Ground-state bootstrap of coupled anharmonic modes

On the whole of ℝ³, with ħ = 1, H = ½(p_x² + p_y² + p_z²) + V and
  V = 0.5x² + x⁴ − 0.5y² + 0.25y⁴ − 0.5z² + z⁴ + 2x²y − 0.5x²z − 0.1xy.
Bound the ground energy E₀ on both sides.

Bounds, including derived ones, are rounded outwards (lower ones down, upper ones up). Widths, growth factors and percentages come from the printed numbers.

The partial derivatives of V are
  V_x = 4x³ + 4xy − xz + x − 0.1y
  V_y = y³ + 2x² − 0.1x − y
  V_z = 4z³ − 0.5x² − z
Stationarity, ⟨[H, O]⟩ = 0, gives
  O = xp_x: ⟨p_x²⟩ = 4⟨x⁴⟩ + 4⟨x²y⟩ − ⟨x²z⟩ + ⟨x²⟩ − 0.1⟨xy⟩
  O = yp_y: ⟨p_y²⟩ = ⟨y⁴⟩ + 2⟨x²y⟩ − 0.1⟨xy⟩ − ⟨y²⟩
  O = zp_z: ⟨p_z²⟩ = 4⟨z⁴⟩ − 0.5⟨x²z⟩ − ⟨z²⟩
  O = p_x: 4⟨x³⟩ + 4⟨xy⟩ − ⟨xz⟩ + ⟨x⟩ − 0.1⟨y⟩ = 0
  O = p_y: ⟨y³⟩ + 2⟨x²⟩ − 0.1⟨x⟩ − ⟨y⟩ = 0
So E₀ = ⟨ε⟩, with ε = 3x⁴ + 0.75y⁴ + 3z⁴ + 5x²y − 1.25x²z + x² − 0.2xy − y² − z².

Every state has ⟨O†O⟩ ≥ 0, and the ground state also has ⟨O†[H, O]⟩ ≥ 0, as O cannot lower its energy. For O = ∂_x + W, with a polynomial W, these are ⟨P⟩ ≥ 0 and ⟨N⟩ ≥ 0, where
  P = xV_x + W² − W_x, N = ½V_xx − 2WV_x + 0.5|∇W|², and likewise in the other variables.

From below:
  O = ∂_x + 0.1 + 1.3x − 0.2y − 0.2x² + 0.6xy − 0.1xz: P₁ = 4.04x⁴ − 0.24x³y + 0.04x³z + 0.36x²y² − 0.12x²yz + 0.01x²z² − 0.52x³ + 5.64x²y − 1.26x²z − 0.24xy² + 0.04xyz + 2.65x² − 0.5xy − 0.02xz + 0.04y² + 0.66x − 0.64y + 0.1z − 1.29
  O = ∂_y + 1 + 0.4y + 0.8x² − 0.6y²: P₂ = 0.64x⁴ − 0.96x²y² + 1.36y⁴ + 2.64x²y − 0.48y³ + 1.6x² − 0.1xy − 2.04y² + 2y + 0.6
  O = ∂_z + 0.1 − 0.1y + z − 0.4x² + 0.5z²: P₃ = 0.16x⁴ − 0.4x²z² + 4.25z⁴ + 0.08x²y − 1.3x²z − 0.1yz² + z³ − 0.08x² + 0.01y² − 0.2yz + 0.1z² − 0.02y − 0.8z − 0.99
  ε − 0.5P₁ − 0.5P₂ − 0.5P₃ = 0.58x⁴ + 0.12x³y − 0.02x³z + 0.3x²y² + 0.06x²yz + 0.195x²z² + 0.07y⁴ + 0.875z⁴ + 0.26x³ + 0.82x²y + 0.03x²z + 0.12xy² − 0.02xyz + 0.24y³ + 0.05yz² − 0.5z³ − 1.085x² + 0.1xy + 0.01xz − 0.005y² + 0.1yz − 1.05z² − 0.33x − 0.67y + 0.35z + 0.84
This is −0.3 plus a sum of squares, whose exact Gram matrix has size 9.
Hence E₀ ≥ −0.3.

From above:
  O = ∂_x + 2.9x: N₄ = −23.2x⁴ − 23.2x²y + 5.8x²z + 0.2x² + 0.58xy + 2y − 0.5z + 4.705
  O = ∂_y + 1.6y: N₅ = −3.2y⁴ − 6.4x²y + 0.32xy + 4.7y² + 0.78
  O = ∂_z + 2.7z: N₆ = −21.6z⁴ + 2.7x²z + 11.4z² + 3.145
  −ε − 0.135N₄ − 0.307N₅ − 0.171N₆ + 0.003V_x + 0.432V_y − 0.04V_z = 0.132x⁴ + 0.2324y⁴ + 0.6936z⁴ + 0.012x³ + 0.0968x²y + 0.0053x²z + 0.432y³ − 0.16z³ − 0.143x² + 0.03546xy − 0.003xz − 0.4429y² − 0.9494z² − 0.0402x − 0.7023y + 0.1075z − 1.41243
This equals −2.35 + vᵀGv, where the positive pivots of G's Gaussian elimination show that it is a sum of squares:
  v = (z², y², x², z, y, x, 1), G = [0.6936, 0, 0, −0.08, 0, 0, −0.48; 0, 0.2324, 0, 0, 0.216, 0, −0.34; 0, 0, 0.132, 0.00265, 0.0484, 0.006, −0.09; −0.08, 0, 0.00265, 0.0106, 0, −0.0015, 0.05375; 0, 0.216, 0.0484, 0, 0.2371, 0.01773, −0.35115; 0, 0, 0.006, −0.0015, 0.01773, 0.037, −0.0201; −0.48, −0.34, −0.09, 0.05375, −0.35115, −0.0201, 0.93757], pivots ≈ 0.69, 0.23, 0.13, 0.0013, 0.018, 0.023, 0.038
Hence E₀ ≤ 2.35.

Give weight 1 to x, y and z and weight 2 to each momentum. Both conditions, for all O up to a total weight, and stationarity, for products of two such O, form a semidefinite program in the moments. Its least and greatest ⟨H⟩ bound E₀, and its duals are checked exactly. The width between the bounds is relative to the zero-point energy, E₀ − min V ≈ 3.24.

constraints | free moments | lower | upper | width | seconds
⟨V⟩ with position moments only | 34 | −2.2282 | none | — | 0.03
weight 2, without ⟨O†[H, O]⟩ ≥ 0 | 28 | 0.03 | none | — | 0.03
weight 2 (13 operators) | 46 | 0.03 | 2.22 | 0.68 | 0.05
weight 3 (32 operators) | 134 | 0.967 | 1.37 | 0.12 | 1
weight 4 (71 operators) | 263 | 1.00920 | 1.043 | 0.010 | 22

Trial states give E₀ ≤ 1.13 (Hartree product) and E₀ ≤ 1.00994 (24 oscillator states a variable). The bootstrap's upper bound passes the first at weight 4.

With constraints left out at weight 3, each bound's distance from the opposite end of the best interval, [1.00920, 1.00994], grows by the factor in brackets:

restriction | lower | upper
momenta appear in no product | 0.932 (×1.8) | 2.12 (×3.1)
no O above weight 2 mixes three variables | 0.967 (×1.0) | 1.37 (×1.0)
⟨O†O⟩ only without momenta | −1.90 (×68) | 2.09 (×3.0)
⟨O†O⟩ only to weight 2 | 0.03 (×23) | 2.07 (×2.9)
no O of weight 3 acts on z | 0.70 (×7.2) | 1.69 (×1.9)

The same constraints bound other means. The further columns are uncertified.

mean of | certified at weight 3 | a loose optimum at weight 2, without ⟨O†[H, O]⟩ ≥ 0 | Hartree product state
x | [−0.7, 0.4] | −0.042 | −0.099
y | [−1.28, −0.68] | −1.34 | −1.02
z | [0.06, 0.24] | 0.13 | 0.10
x² | [0.41, 0.95] | 1.23 | 0.49
y² | [1.18, 2.02] | 2.31 | 1.38
z² | [0.314, 0.381] | 0.50 | 0.33
xy | [−0.6, 1.0] | 0.12 | 0.10
yz | [−0.34, −0.04] | −0.25 | −0.11
xz | [−0.19, 0.11] | −0.036 | −0.010

The covariance of x and y is in [−1.5, 1.6], which leaves its sign open. The variance of z is at least 0.256, so the dipole sum rule makes its polarizability at least 4 × 0.256² ≥ 0.262. A Gaussian with variances 0.38, 0.31 and 0.3, centred at (−0.05, −0.94, 0.07), gives E₀ ≤ 1.250, above the best upper bound by 7.4% of the zero-point energy.